Rydberg blockade on a 22-site patch of the square lattice, at detuning Δ = 0.5

22 atoms sit on a square grid of spacing 1 (dots are empty):
  1  2  3  4  .  .
  5  6  7  8  9 10
 11 12 13 14 15  .
  . 16 17 18 19  .
  . 20 21 22  .  .
A radius of 2.1 blockades 84 pairs. No such pair may be doubly excited. In units of half the Rabi frequency, H = −Σ σˣᵢ − Δk on the allowed configurations, where k counts excited atoms and Δ = 0.5. Bound the lowest energy E₀.

Bounds, including those on Hψ/ψ, ⟨k⟩ and the cliques' levels, are rounded outwards (lower ones down, upper ones up). Widths come from the printed bounds.

Keeping the blockade only inside the cliques {1,5}, {2,3,4,7}, {6,11,12,13,16}, {8,9,10,15}, {14,17,18,19,22}, {20,21} enlarges the space, which can only lower the energy. Each clique is then a superatom whose drive grows as √size, with lowest level −(0.5 + √(0.25 + 4×5))/2 = −2.5, −(0.5 + √(0.25 + 4×4))/2 > −2.266 and −(0.5 + √(0.25 + 4×2))/2 > −1.687, so E₀ ≥ −2×2.5 − 2×2.266 − 2×1.687 = −12.906.

Off-diagonal elements are ≤ 0, so E₀ ≥ min Hψ/ψ for any ψ > 0 (Barta). The N(k) configurations with k excitations leave at most F(k) atoms free to be excited. Take ψ = 0.59ᵏ. Then Hψ/ψ (last column) is lowest for an excited set that leaves the most free:
k | N | such a set | its free atoms | F | −k/0.59 − 0.5k − 0.59F ≥
0 | 1 | {} | {1…22} | 22 | −12.98
1 | 22 | {10} | {1…7,11,12,13,14,16…22} | 18 | −12.82
2 | 147 | {4,10} | {1,5,6,11,12,13,16…22} | 13 | −12.06
3 | 363 | {1,4,10} | {12,13,16…22} | 9 | −11.9
4 | 311 | {1,4,10,19} | {12,13,16,20,21} | 5 | −11.73
5 | 75 | {4,10,13,19,20} | {1,5} | 2 | −12.16
6 | 3 | {1,4,10,12,19,21} | {} | 0 | −13.17
So this ψ gives E₀ ≥ −13.17. From above, ψ = 0.5ᵏ weights the rows by N×0.25ᵏ ≈ 1, 5.50, 9.19, 5.67, 1.21, 0.0732, 0.000732. The unrounded weights give ⟨k⟩ ≥ 2.036, so E₀ ≤ −(0.5 + 2/0.5)⟨k⟩ ≤ −9.16.

Now let ψ be any function of k. Barta gives E₀ ≥ −12.02 if every ratio r(k) = ψ(k+1)/ψ(k) has F(k)r(k) ≤ 12.02 − 0.5k − k/r(k−1). Rounding each down:
  r(0) = 12.02/22 → 0.5463
  r(1) = (12.02 − 0.5 − 1/0.5463)/18 → 0.5383
  r(2) = (12.02 − 1 − 2/0.5383)/13 → 0.5618
  r(3) = (12.02 − 1.5 − 3/0.5618)/9 → 0.5755
  r(4) = (12.02 − 2 − 4/0.5755)/5 → 0.6139
  r(5) = (12.02 − 2.5 − 5/0.6139)/2 → 0.6876
and finally 12.02 − 3 − 6/0.6876 ≈ 0.29 ≥ 0. This is a tridiagonal eigenproblem with squared off-diagonals (k+1)F(k) = 22, 36, 39, 36, 25, 12. Rayleigh's upper bound replaces F(k) by its mean (k+1)N(k+1)/N(k), giving 22, 2²×147/22 ≈ 26.7, 3²×363/147 ≈ 22.2, 4²×311/363 ≈ 13.7, 5²×75/311 ≈ 6.03, 6²×3/75 ≈ 1.44.

Barta's and Rayleigh's bounds, each optimized separately, with parameters counted after symmetry and widths relative to the 6.6002 that driving provably gains below −3:
  ψ(k), from the two tridiagonal eigenvalues (6 parameters): [−12.0155, −9.2237], 42%
  a factor per excited atom (22 parameters, 0.1 s): [−11.8745, −9.5244], 36%
  × a function of k (27 parameters): [−10.7684, −9.5474], 18%
  × a factor per free atom (48 parameters, 0.2 s): [−9.8642, −9.5944], 4.1%
  eigenvector (all 922 configurations): [−9.6003, −9.6002]

Elsewhere ψ(k) gives [−4.52, −4.01] at Δ = −4, [−10.62, −8.24] at Δ = 0, [−17.42, −13.53] at Δ = 2 and [−120.61, −120.07] at Δ = 20. For large Δ the ends approach −6Δ − 12/Δ and −6Δ − 1.44/Δ.